Choosing operators to bound the splitting between two spin states: two C–C π bonds of para-xylylene with its C5–C6 bond stretched to 2.25 Å

para-xylylene (C₈H₈, SMILES C=C1C=CC(=C)C=C1, with its heavy atoms numbered from the left), with its C5–C6 bond stretched from 1.35 to 2.25 Å. Bond lengths in Å: C7–C8 1.34. We keep 4 electrons in 4 delocalized RHF/6-31G orbitals, named by their main parts, and freeze the other 52. Filled in the mean field: 1 = p(C5) + p(C7) + p(C8), 2 = p(C5) + p(C6). Empty: 3 = p(C5) − p(C6) − p(C8), 4 = p(C5) − p(C7) + p(C8).

Let a_p and b_p remove an up and a down electron from orbital p, and E_pq = a_p†a_q + b_p†b_q. Then H = Σ h_pq E_pq + ½ Σ (pq|rs) (E_pq E_rs − δ_qr E_ps) is defined by these rounded integrals, with h_pq = h_qp and (pq|rs) = (qp|rs) = (rs|pq). Any others are set to zero. That can drop small repulsion integrals, apart from their mean field, which we add to h. With that and the rounding, this H is only a model of the active space. Energies are in millihartree.
h11 = −1184, h22 = −921, h33 = −860, h44 = −779, h12 = 5, h13 = −34, h14 = 48, h23 = −17, h24 = −10, h34 = 10
(11|11) = 406, (11|22) = 189, (11|33) = 295, (11|44) = 403, (22|22) = 355, (22|33) = 263, (22|44) = 209, (33|33) = 326, (33|44) = 324, (44|44) = 431
(12|12) = 23, (13|13) = 60, (14|14) = 91, (23|23) = 83, (24|24) = 23, (34|34) = 96
(11|12) = −36, (11|13) = −8, (11|14) = −40, (11|23) = 62, (11|24) = 8, (11|34) = −56, (22|12) = 31, (22|13) = 13, (22|14) = 2, (22|23) = −80, (22|24) = −8, (22|34) = 45, (33|12) = 7, (33|13) = 16, (33|14) = 24, (33|23) = 29, (33|24) = 16, (33|34) = 27, (44|12) = −22, (44|13) = 14, (44|14) = −40, (44|23) = 66, (44|24) = 23, (44|34) = −27
(12|13) = 28, (12|14) = −2, (12|23) = −16, (12|24) = 12, (12|34) = 42, (13|14) = −33, (13|23) = 4, (13|24) = 32, (13|34) = 60, (14|23) = 17, (14|24) = −12, (14|34) = 3, (23|24) = 21, (23|34) = −11, (24|34) = 33

Let E₁ be the lowest energy of this finite-basis H for 4 electrons with total spin 0 (sector 1), and E₂ that for 4 electrons with total spin 1 (sector 2), in the same orbitals. To bound E₂ − E₁ we need both energies from both sides. ⟨H⟩ is linear in the moments γ_pq = ⟨E_pq⟩ and Γ(pq|rs) = ⟨E_pq E_rs⟩ − δ_qr γ_ps, the spin-free one- and two-electron reduced density matrices (RDMs). As H is real, we can take the state to be real, with γ_pq = γ_qp and Γ(pq|rs) = Γ(rs|pq) = Γ(qp|sr). Minimizing ⟨H⟩ over all values of the moments that meet a chosen set of necessary conditions is a semidefinite program, and gives a lower bound (the variational 2-RDM method, or bootstrap).

Our operators are the excitations E_pq, the triplet excitations M_pq = √6 b_p†a_q, the singlet pairs S_pq = b_q a_p + b_p a_q, the triplet pairs T_pq = √6 a_q a_p, the hole pairs S† and T†, and c_p = √2 a_p and c†. The square roots only clear fractions. Averaging a state over all directions of its spin leaves γ and Γ unchanged, so we always do so, for trial states too. Then γ and Γ determine the averages of our operators' products. Normal ordering gives
⟨S_pq†S_rs⟩ = Γ(pr|qs) + Γ(ps|qr)
⟨T_pq†T_rs⟩ = Γ(pr|qs) − Γ(ps|qr)
For holes, add 2δ_pq w_rs + 2δ_rs w_pq − δ_ps w_rq − δ_rq w_ps to each Γ(pq|rs), where w = δ − γ.

The N-representability conditions that we impose are:
- Sum rules, two for the number of electrons and one for the total spin: in sector 1, Σ γ_pp = 4, Σ_r Γ(pq|rr) = 3γ_pq and Σ_r Γ(pr|rq) = 0, and in sector 2, Σ γ_pp = 4, Σ_r Γ(pq|rr) = 3γ_pq and Σ Γ(pq|qp) = −4.
- Box bounds: 0 ≤ γ_pp ≤ 2, 0 ≤ Γ(pp|qq) ≤ 4, and any other γ is within ±1 and Γ within ±2.
- ⟨A†A⟩ ≥ 0 for each single operator A above.
- The square O†O has ⟨O†O⟩ ≥ 0 for every real combination O of the operators in a chosen basis, so that their moment matrix ⟨A†B⟩ is positive semidefinite. It has a block for each type of operator, and the constant 1 counts as type E. Complete blocks give the P (S, T), Q (S†, T†) and G (E, M) conditions.

This H is small enough to diagonalize, so we do that first. To make a trial state for each sector, we take the main kets of its exact lowest state, and optimize and round their amplitudes. Each trial state, which we don't normalize, gives an upper bound. In its kets, pq creates the singlet pair a_p†b_q† + a_q†b_p†, pp creates a_p†b_p†, and a lone p creates a_p†.
ψ₁ = 100|11 22⟩ − 25|11 33⟩ + 13|11 23⟩ − 11|22 44⟩ + 8|12 34⟩ − 6|22 33⟩ + 5|22 34⟩ − 4|11 34⟩ + 4|14 23⟩ + 4|33 44⟩ + 2|11 24⟩ − 2|11 44⟩ − 2|23 44⟩ − |24 33⟩
Its energy is U₁ ≈ −2786.693, and its correlation energy, counted from its first ket, is 48. The orbitals hold 1.94, 1.83, 0.17 and 0.05 electrons, each rounded separately.

ψ₂ = 100|11 2 3⟩ + 13|11 2 4⟩ + 12|22 1 4⟩ − 12|44 2 3⟩ − 8|13 2 4⟩ − 6|33 1 4⟩ − 6|34 1 2⟩ + 5|33 1 2⟩ − 5|33 2 4⟩ + 4|11 3 4⟩ − 3|23 1 4⟩
Its energy is U₂ ≈ −2718.395, and its correlation energy, counted from the determinant of its most occupied natural orbitals, is 33. The orbitals hold 1.93, 1.01, 0.98 and 0.08 electrons. We also solve each sector with complete blocks beforehand, and use those bounds and the exact energies to decide when to stop.

Each sector's gap is its U minus its lower bound, a gain is a rise of that bound, and the window on E₂ − E₁ is the sum of the two gaps. We use one basis for both sectors. We start with these operators in the basis:
Complete blocks: E, M
The bounds are then −2796.45 and −2751.7.

At each step we look for single operators or groups of up to three that would rule out either sector's minimizer, and shortlist them by cheap estimates that use the trial states. We try each candidate by solving both sectors again, and keep the one that narrows the window most per operator. Those that we show or work through are picked afterwards: the winner, the best for each sector alone, and a sample that favours the better ones. We give each with the lowest eigenvalue that its block would have at each sector's minimizer. It can gain only where that is negative. Choices are made before rounding, and ties or very near ties are broken arbitrarily. Gains, losses and computed bounds follow from the rounded gaps, so a very small gain or loss shows as zero. Moments, matrix entries, weights and other diagnostics are each rounded from unrounded values, so they can disagree in the last digits, or show as zero when small. Numbers are computed in floating point unless they are called proved. Proved bounds are rounded outwards, and their differences come from the printed numbers. By the minimizer we mean the optimal moments, taken near their analytic centre if they aren't unique.

Step 1. The gaps are 9.76 and 33.3. We try 18 candidates, and show 10.
The minimizer in sector 2 has Γ(14|14) = −0.34 (−0.22 in ψ₂; coefficient 91 in ⟨H⟩, counting every term with this moment), Γ(44|44) = 0 (0.027 in ψ₂) and Γ(11|11) = 1.74. For O = S44 + 0.2 S11,
⟨O†O⟩ = 2Γ(44|44) + 0.08Γ(11|11) + 0.8Γ(14|14) = 0.000 + 0.139 − 0.272 = −0.133, against 0.026 in ψ₂.
add | eigenvalue in sector 1 | in sector 2 | gain in sector 1 | in sector 2
S11, S44 | −0.020 | −0.13 | 0.15 | 0.9
S14, S33 | 0.0004 | −0.035 | 0.00 | 0.4
S22, S33, S44 | −0.076 | −0.18 | 0.18 | 1.1
S23, S33 | 0.030 | −0.32 | 0.00 | 9.3
S23, S33, S44 | −0.032 | −0.40 | 0.12 | 12.4
S24, S33 | 0.027 | −0.040 | 0.00 | 0.5
S11†, S33† | −0.039 | −0.055 | 0.16 | 0.1
S11†, S33†, S44† | −0.14 | −0.19 | 2.10 | 2.1
S12†, S13† | 0.033 | −0.033 | 0.00 | 1.0
S22†, S23† | −0.025 | −0.32 | 0.82 | 14.8
We keep S22† and S23†.

The dual solution is a certificate: it writes ⟨H⟩ as the bound plus nonnegative terms, such as weighted squares. A term's slack is its value in ψ, so the slacks add up to the gap and show where the bound, or ψ, falls short. In a tight certificate, an operator's square can therefore have a large weight only if the operator nearly annihilates ψ. A certificate's split into squares isn't unique, so squares that we quote in different places can come from different splits.

Step 2. The gaps are 8.94 and 18.52. We try 15 candidates, and show 10.
Sector 1. Slack in each block or other part of the certificate, leaving out any that rounds to zero: E 3.9, M 4.8, S† 0.2.
Sector 1. Terms with most slack, taking at most one from each block: the square of M34 + 0.91 M13 + 0.63 M12 + 0.58 M14 + … with weight 9.4 has 2.7; the square of E34 + 0.99 E13 + 0.64 E24 + 0.49 E12 + … with weight 74 has 1.9.
The minimizer in sector 2 has γ22 = 1.151 (1.01 in ψ₂), Γ(23|23) = −0.166 (−0.01 in ψ₂; coefficient 83 in ⟨H⟩), γ33 = 0.85, Γ(22|22) = 0.322 and Γ(33|33) = 0. For O = S22† + 0.5 S33†,
⟨O†O⟩ = [4 − 4γ22 + 2Γ(22|22)] + 0.25[4 − 4γ33 + 2Γ(33|33)] + 2Γ(23|23) = 0.040 + 0.150 − 0.332 = −0.142, against 0.022 in ψ₂.
add | eigenvalue 1 | eigenvalue 2 | gain 1 | gain 2
S11, S33, S44 | −0.080 | −0.32 | 0.85 | 2.85
S23, S33, S44 | −0.020 | −0.28 | 0.07 | 4.05
S11† | −0.0055 | −0.069 | 0.04 | 0.11
S11†, S33†, S44† | −0.28 | −0.29 | 2.91 | 3.73
S12† | −0.00014 | −0.11 | 0.01 | 1.32
S24† | −0.0040 | −0.10 | 0.22 | 3.29
S24†, S33† | −0.064 | −0.21 | 1.14 | 6.55
S33† | −0.062 | −0.14 | 0.88 | 2.85
S33†, S44† | −0.11 | −0.14 | 1.32 | 3.01
S44† | −0.0062 | −0.0042 | 0.21 | 0.12
We keep S24† and S33†. To see why S23† and S24† go together, note that S23†|11 2 4⟩ = −S24†|11 2 3⟩. These kets have amplitudes 13 and 100 in ψ₂, so they cancel in S23† + 0.13 S24†. Its square averages to 0.0086 in ψ₂, against 0.023 for S23† alone. The new certificate in sector 2 has S24† in the square of S22† − 0.74 S23† − 0.16 S24† + 0.14 S33†, with weight 65, and its cross terms with S24† supply 16 of the coefficient 90 of Γ(22|34) in ⟨H⟩.

Step 3. The gaps are 7.80 and 11.97. We try 14 candidates, and show 10.
Sector 2. Slack by part: box bounds 0.1, single operators 0.1, E 7.8, M 3.7, S† 0.3.
Sector 2. Terms with most slack: the square of E14 + 0.75 E34 − 0.52 E11 + 0.87 + … with weight 89 has 2.6; the square of M13 + 0.92 M34 + 0.48 M24 + 0.4 M12 + … with weight 13 has 2.0.
Sector 2. The off-diagonal moments that lower the minimizer's energy most, relative to ψ₂, are Γ(14|14) = −0.35 (−0.22 in ψ₂; coefficient 91 in ⟨H⟩), Γ(34|34) = −0.10 (0.00 in ψ₂; coefficient 96 in ⟨H⟩), Γ(34|43) = −0.09 (−0.02 in ψ₂; coefficient 96 in ⟨H⟩) and Γ(13|13) = −0.09 (−0.01 in ψ₂; coefficient 60 in ⟨H⟩).
The minimizer in sector 2 has Γ(34|34) = −0.10 (0.00 in ψ₂; coefficient 96 in ⟨H⟩), Γ(33|33) = 0 and Γ(44|44) = 0.02. For O = S33 + 0.9 S44,
⟨O†O⟩ = 2Γ(33|33) + 1.62Γ(44|44) + 3.6Γ(34|34) = 0.00 + 0.03 − 0.36 = −0.33, against 0.075 in ψ₂.
add | eigenvalue 1 | eigenvalue 2 | gain 1 | gain 2
S11, S22, S33 | −0.063 | −0.029 | 0.86 | 0.17
S11, S44 | −0.014 | −0.10 | 0.12 | 0.44
S23, S33, S44 | −0.032 | −0.22 | 0.21 | 2.23
S33, S44 | 0.11 | −0.18 | 0.00 | 1.11
S11† | −0.060 | −0.044 | 0.34 | 0.07
S11†, S44† | −0.20 | −0.15 | 2.08 | 0.79
S12† | −0.0040 | −0.081 | 0.06 | 0.93
S14† | −0.0085 | −0.012 | 0.10 | 0.09
S34† | −0.0052 | −0.019 | 0.11 | 0.83
T14†, T23† | −0.024 | 0.089 | 0.11 | 0.00
We keep S11† and S44†. Note that S11†|22 44⟩ = S44†|11 22⟩. These kets have amplitudes −11 and 100 in ψ₁, so they cancel in S11† + 0.11 S44†. Its square averages to 0.032 in ψ₁, against 0.082 for S11† alone. The new certificate in sector 1 has S44† in the square of S11† + 0.66 S22† + 0.35 S23† + 0.18 S44† + …, with weight 17, and its cross terms with S44† supply 8.1 of the coefficient 23 of Γ(24|24) in ⟨H⟩.

Step 4. The gaps are 5.72 and 11.18. We try 11 candidates, and show 8.
The minimizer in sector 2 has Γ(34|34) = −0.09 (0.00 in ψ₂; coefficient 96 in ⟨H⟩), Γ(33|33) = 0 and Γ(44|44) = 0.03. For O = S33 + 0.9 S44,
⟨O†O⟩ = 2Γ(33|33) + 1.62Γ(44|44) + 3.6Γ(34|34) = 0.00 + 0.05 − 0.32 = −0.27, against 0.075 in ψ₂.
add | eigenvalue 1 | eigenvalue 2 | gain 1 | gain 2
S11, S23, S44 | −0.034 | −0.11 | 0.54 | 0.69
S11, S33, S44 | −0.045 | −0.23 | 0.45 | 2.12
S11, S44 | −0.023 | −0.064 | 0.26 | 0.31
S23, S33, S44 | −0.011 | −0.19 | 0.05 | 2.46
S33, S44 | 0.057 | −0.16 | 0.00 | 1.18
S12† | −0.0047 | −0.053 | 0.06 | 0.73
S13†, S14† | −0.011 | −0.027 | 0.31 | 1.06
S34† | −0.010 | −0.018 | 0.23 | 0.77
We keep S34†. The new certificate in sector 2 has S34† in the square of S22† − 0.82 S23† − 0.18 S24† + 0.09 S34† + …, with weight 58, and its cross terms with S34† supply 21 of the coefficient 42 of Γ(23|24) in ⟨H⟩.

Step 5. The gaps are 5.49 and 10.41. We try 10 candidates, and show 6.
The minimizer in sector 2 has γ44 = 0.115 (0.084 in ψ₂) and Γ(13|43) = 0.024 (0.006 in ψ₂; coefficient 120 in ⟨H⟩). For A = S14†, B = S23† and C = S33†,
⟨A†A⟩ = 2 − γ11 − γ44 + Γ(11|44) + Γ(14|41) = 0.003
⟨A†B⟩ = Γ(12|43) + Γ(13|42) = 0.015, ⟨B†B⟩ = 2 − γ22 − γ33 + Γ(22|33) + Γ(23|32) = 0.020
⟨A†C⟩ = 2Γ(13|43) = 0.048, ⟨B†C⟩ = −2γ23 + 2Γ(23|33) = −0.01, ⟨C†C⟩ = 4 − 4γ33 + 2Γ(33|33) = 0.29
So O = A − 0.5B − 0.2C has ⟨O†O⟩ = −0.017, against 0.0070 in ψ₂.
add | eigenvalue 1 | eigenvalue 2 | gain 1 | gain 2
S11, S44 | −0.022 | −0.041 | 0.28 | 0.20
S14, S33 | −0.000079 | −0.038 | 0.00 | 0.90
S12† | −0.011 | −0.062 | 0.32 | 1.00
S13† | −0.0075 | −0.024 | 0.14 | 0.71
S13†, S14† | −0.013 | −0.026 | 0.39 | 1.62
S14† | −0.0052 | −0.026 | 0.11 | 0.85
We keep S12†. Since S12† puts an electron into the nearly full orbital 1, it nearly annihilates ψ₂, and its square averages to only 0.030 there. The new certificate in sector 2 has S12† in the square of S12† + 0.54 S22† − 0.48 S23† + 0.13 S34† + …, with weight 18, and its cross terms with S12† supply 40 of the coefficient 62 of Γ(12|22) in ⟨H⟩.

Step 6. The gaps are 5.17 and 9.41. We try 9 candidates, and show 5.
The minimizer in sector 2 has Γ(34|34) = −0.083 (0.00 in ψ₂; coefficient 96 in ⟨H⟩), Γ(33|33) = 0 and Γ(44|44) = 0.04. For O = S33 + 0.8 S44,
⟨O†O⟩ = 2Γ(33|33) + 1.28Γ(44|44) + 3.2Γ(34|34) = 0.00 + 0.05 − 0.27 = −0.22, against 0.066 in ψ₂.
add | eigenvalue 1 | eigenvalue 2 | gain 1 | gain 2
S14, S33 | −0.000039 | −0.036 | 0.01 | 0.59
S33, S44 | 0.053 | −0.13 | 0.00 | 0.79
S13† | −0.0055 | −0.016 | 0.17 | 0.31
S13†, S14† | −0.012 | −0.029 | 0.44 | 1.47
S14† | −0.0057 | −0.028 | 0.20 | 1.21
We keep S14†. Note that S14†|33 1 2⟩ = −S34†|11 2 3⟩. These kets have amplitudes 5 and 100 in ψ₂, so they cancel in S14† + 0.05 S34†. Its square averages to 0.0023 in ψ₂, against 0.0050 for S14† alone. The new certificate in sector 2 has S14† in the square of S14† − 0.43 S23† − 0.34 S11† + 0.06 S34† + …, with weight 51, and its cross terms with S14† supply −70 of the coefficient −80 of Γ(11|14) in ⟨H⟩.

Step 7. The gaps are 4.97 and 8.20. We try 8 candidates, and show 6.
Sector 2. Slack by part: E 4.8, M 2.4, S† 1.0.
Sector 2. Terms with most slack: the square of E34 + 0.74 E13 + 0.49 E12 + 0.87 + … with weight 117 has 2.1; the square of M14 − 0.29 M11 + 0.21 M34 − 0.15 M41 + … with weight 36 has 1.6.
The minimizer in sector 2 has Γ(34|34) = −0.11 (0.00 in ψ₂; coefficient 96 in ⟨H⟩), Γ(33|33) = 0 and Γ(44|44) = 0.04. For O = S33 + 0.8 S44,
⟨O†O⟩ = 2Γ(33|33) + 1.28Γ(44|44) + 3.2Γ(34|34) = 0.00 + 0.05 − 0.35 = −0.30, against 0.066 in ψ₂.
add | eigenvalue 1 | eigenvalue 2 | gain 1 | gain 2
S11, S22, S44 | −0.029 | −0.031 | 0.36 | 0.07
S11, S33, S44 | −0.039 | −0.23 | 0.34 | 1.95
S11, S44 | −0.025 | −0.023 | 0.27 | 0.04
S33, S44 | 0.049 | −0.18 | 0.00 | 1.37
S13† | −0.010 | −0.013 | 0.24 | 0.26
T13, T14, T23 | −0.012 | 0.070 | 0.14 | 0.00
We keep S11, S33 and S44. Note that S44|44 2 3⟩ = S11|11 2 3⟩. These kets have amplitudes −12 and 100 in ψ₂, so they cancel in S44 + 0.12 S11. Its square averages to 0.0010 in ψ₂, against 0.053 for S44 alone. The new certificate in sector 2 has S11 in the square of S33 + 0.85 S44 + 0.15 S11, with weight 9.1.

Step 8. The gaps are 4.63 and 6.25. We try 12 candidates, and show 9.
The minimizer in sector 1 has Γ(13|42) = 0.028 (0.017 in ψ₁; coefficient 64 in ⟨H⟩) and Γ(11|44) = 0.013 (0.025 in ψ₁). For A = T14, B = T23 and C = T13,
⟨A†A⟩ = Γ(11|44) − Γ(14|41) = 0.026
⟨A†B⟩ = Γ(12|43) − Γ(13|42) = −0.051, ⟨B†B⟩ = Γ(22|33) − Γ(23|32) = 0.054
⟨A†C⟩ = Γ(11|34) − Γ(13|41) = 0.06, ⟨B†C⟩ = Γ(12|33) − Γ(13|32) = −0.01, ⟨C†C⟩ = Γ(11|33) − Γ(13|31) = 0.44
So O = A + 0.7B − 0.1C has ⟨O†O⟩ = −0.025, against 0.023 in ψ₁.
add | eigenvalue 1 | eigenvalue 2 | gain 1 | gain 2
S12 | −0.000083 | −0.0015 | 0.00 | 0.02
S14 | −0.0063 | −0.0032 | 0.14 | 0.03
S22 | −0.059 | −0.027 | 0.84 | 0.18
S23 | −0.039 | −0.089 | 0.62 | 0.57
S24 | −0.0042 | −0.0057 | 0.06 | 0.06
S34 | −0.00018 | −0.011 | 0.00 | 0.19
S13† | −0.0070 | −0.014 | 0.19 | 0.38
T13, T14, T23 | −0.016 | 0.043 | 0.26 | 0.00
T14†, T23†, T24† | −0.016 | 0.060 | 0.26 | 0.00
We keep S23. The new certificate in sector 1 has S23 in the square of S44 + 0.4 S23 + 0.26 S33 + 0.15 S11, with weight 22, and its cross terms with S23 supply 35 of the coefficient 66 of Γ(24|34) in ⟨H⟩.

Step 9. The gaps are 4.01 and 5.68. We try 15 candidates, and show 7.
Sector 1. Slack by part: single operators 0.18, E 1.98, M 1.17, S 0.18, S† 0.50.
Sector 1. Terms with most slack: the square of E13 + 0.81 E34 + 0.51 E12 − 0.5 + … with weight 100 has 1.0; the square of M22 + 0.93 M23 + 0.68 M12 + 0.67 M24 + … with weight 10 has 0.6.
The minimizer in sector 1 has γ33 = 0.179 (0.173 in ψ₁) and Γ(13|42) = 0.025 (0.017 in ψ₁; coefficient 64 in ⟨H⟩). For A = T23†, B = T14† and C = T24†,
⟨A†A⟩ = 6 − 3γ22 − 3γ33 + Γ(22|33) − Γ(23|32) = 0.030
⟨A†B⟩ = Γ(12|43) − Γ(13|42) = −0.048, ⟨B†B⟩ = 6 − 3γ11 − 3γ44 + Γ(11|44) − Γ(14|41) = 0.054
⟨A†C⟩ = −3γ34 + Γ(22|34) − Γ(23|42) = −0.07, ⟨B†C⟩ = −3γ12 + Γ(12|44) − Γ(14|42) = 0.00, ⟨C†C⟩ = 6 − 3γ22 − 3γ44 + Γ(22|44) − Γ(24|42) = 0.43
So O = A + 0.7B + 0.1C has ⟨O†O⟩ = −0.020, against 0.023 in ψ₁.
add | eigenvalue 1 | eigenvalue 2 | gain 1 | gain 2
S12 | −0.00081 | −0.0025 | 0.02 | 0.04
S13 | −0.00018 | −0.0016 | 0.00 | 0.01
S22 | −0.059 | −0.0094 | 0.49 | 0.07
S13† | −0.0052 | −0.010 | 0.07 | 0.27
T13, T14, T23 | −0.014 | 0.041 | 0.15 | 0.00
T14, T23, T24 | −0.012 | 0.084 | 0.10 | 0.00
T14†, T23†, T24† | −0.014 | 0.068 | 0.15 | 0.00
We keep S22, which takes a singlet pair from p(C5) + p(C6). Note that S33|11 33⟩ = S22|11 22⟩. These kets have amplitudes −25 and 100 in ψ₁, so they cancel in S33 + 0.25 S22. Its square averages to 0.016 in ψ₁, against 0.24 for S33 alone. The new certificate in sector 1 has S22 in the square of S33 − 0.65 S23 + 0.35 S22 + 0.32 S44 + …, with weight 17, and its cross terms with S22 supply 23 of the coefficient 83 of Γ(23|23) in ⟨H⟩.

Step 10. The gaps are 3.52 and 5.61. We try 11 candidates, and show 7.
Sector 2. Terms with most slack: the square of M14 − 0.23 M11 − 0.15 M41 − 0.11 M33 + … with weight 48 has 1.2; the square of E13 − 0.74 E14 + 0.72 E24 + 0.55 E34 + … with weight 70 has 1.0.
The minimizer in sector 2 has Γ(11|44) = 0.047 (0.072 in ψ₂). For A = S14, B = S13 and C = S34,
⟨A†A⟩ = Γ(11|44) + Γ(14|41) = 0.0081
⟨A†B⟩ = Γ(11|34) + Γ(13|41) = 0.117, ⟨B†B⟩ = Γ(11|33) + Γ(13|31) = 0.92
⟨A†C⟩ = Γ(13|44) + Γ(14|43) = −0.018, ⟨B†C⟩ = Γ(13|34) + Γ(14|33) = −0.18, ⟨C†C⟩ = Γ(33|44) + Γ(34|43) = 0.06
So O = A − 0.2B − 0.2C has ⟨O†O⟩ = −0.0067, against 0.0023 in ψ₂.
add | eigenvalue 1 | eigenvalue 2 | gain 1 | gain 2
S13 | −0.0010 | −0.0029 | 0.02 | 0.01
S13, S14, S34 | −0.0090 | −0.017 | 0.52 | 0.54
S13, S24, S34 | −0.011 | −0.015 | 0.35 | 0.35
S14 | −0.0072 | −0.010 | 0.27 | 0.19
S24 | −0.0044 | −0.0024 | 0.09 | 0.01
S13† | −0.0058 | −0.010 | 0.11 | 0.28
T14†, T23†, T24† | −0.016 | 0.069 | 0.24 | 0.00
We keep S14. Since S14 takes an electron from the nearly empty orbital 4, it nearly annihilates ψ₁, and its square averages to only 0.0042 there. The new certificate in sector 1 has S14 in the square of S14 − 0.7 S44 − 0.37 S23 − 0.12 S11 + …, with weight 41, and its cross terms with S14 supply −20 of the coefficient −80 of Γ(11|14) in ⟨H⟩.

Step 11. The gaps are 3.25 and 5.42. We try 10 candidates, and show 7.
The minimizer in sector 1 has Γ(11|44) = 0.017 (0.025 in ψ₁) and Γ(12|43) = −0.025 (−0.017 in ψ₁; coefficient 84 in ⟨H⟩). For A = S14, B = S23, C = S24 and D = S33,
⟨A†A⟩ = Γ(11|44) + Γ(14|41) = 0.00078
⟨A†B⟩ = Γ(12|43) + Γ(13|42) = −0.0005, ⟨B†B⟩ = Γ(22|33) + Γ(23|32) = 0.071
⟨A†C⟩ = Γ(12|44) + Γ(14|42) = −0.0066, ⟨B†C⟩ = Γ(22|34) + Γ(23|42) = −0.0025, ⟨C†C⟩ = Γ(22|44) + Γ(24|42) = 0.047
⟨A†D⟩ = 2Γ(13|43) = −0.0035, ⟨B†D⟩ = 2Γ(23|33) = −0.114, ⟨C†D⟩ = 2Γ(23|43) = −0.020, ⟨D†D⟩ = 2Γ(33|33) = 0.269
So O = A + 0.2B + 0.2C + 0.1D has ⟨O†O⟩ = −0.00091, against 0.0023 in ψ₁.
add | eigenvalue 1 | eigenvalue 2 | gain 1 | gain 2
S12, S13, S24 | −0.012 | −0.0073 | 0.54 | 0.30
S13 | −0.0030 | −0.0052 | 0.17 | 0.14
S13, S24, S34 | −0.011 | −0.016 | 0.63 | 0.48
S13, S34 | −0.0032 | −0.015 | 0.25 | 0.35
S24 | −0.0046 | −0.0010 | 0.05 | 0.01
S13† | −0.0051 | −0.014 | 0.10 | 0.36
T13, T14, T23 | −0.014 | 0.042 | 0.22 | 0.00
We keep S13†.

With 16 operators added, the gaps are 3.15 and 5.06. We stop here, because little is left to gain in this way. Complete blocks would leave 2.279 and 4.74. This is what each of the earlier choices is now worth:
operators | loss in sector 1 if removed | in sector 2
S22†, S23† | 1.13 | 8.43
S24†, S33† | 1.25 | 3.81
S11†, S44† | 0.48 | 0.56
S34† | 0.31 | 0.63
S12† | 0.24 | 0.66
S14† | 0.16 | 0.72
S11, S33, S44 | 1.57 | 2.88
S23 | 0.33 | 0.46
S22 | 0.43 | 0.19
S14 | 0.26 | 0.27

The sum-of-squares certificate for the conditions that we chose, rounded to rational numbers and verified in exact arithmetic, proves E₁ ≥ −2789.85. These are some of its main squares:
weight | operator | slack
122 | E34 + 0.65 E13 + 0.59 E22 − 0.8 + … | 0.70
81 | S23† − 0.69 S22† + 0.21 S24† − 0.21 S12† + … | 0.08
35 | M14 − 0.31 M33 − 0.26 M13 + 0.23 M23 + … | 0.27
22 | M23 + 0.6 M24 − 0.44 M44 − 0.29 M32 + … | 0.40

The sum-of-squares certificate for the conditions that we chose, rounded to rational numbers and verified in exact arithmetic, proves E₂ ≥ −2723.46. These are some of its main squares:
weight | operator | slack
125 | E34 + 0.71 E13 − 0.51 E11 + 0.93 + … | 0.8
81 | S22† − 0.69 S23† − 0.16 S24† + 0.15 S33† + … | 0.05
80 | E14 − 0.32 E11 − 0.31 E44 + 0.47 + … | 0.4
55 | M14 − 0.23 M13 − 0.15 M41 − 0.11 M33 + … | 1.4

With the trial states, we have proved −2789.85 ≤ E₁ ≤ −2786.69 and −2723.46 ≤ E₂ ≤ −2718.39, and so 63.23 ≤ E₂ − E₁ ≤ 71.46. In particular, sector 1 is the lower. This holds for this rounded H, and is not a bound for the real molecule. Our earlier diagonalization gave E₂ − E₁ ≈ 68.10.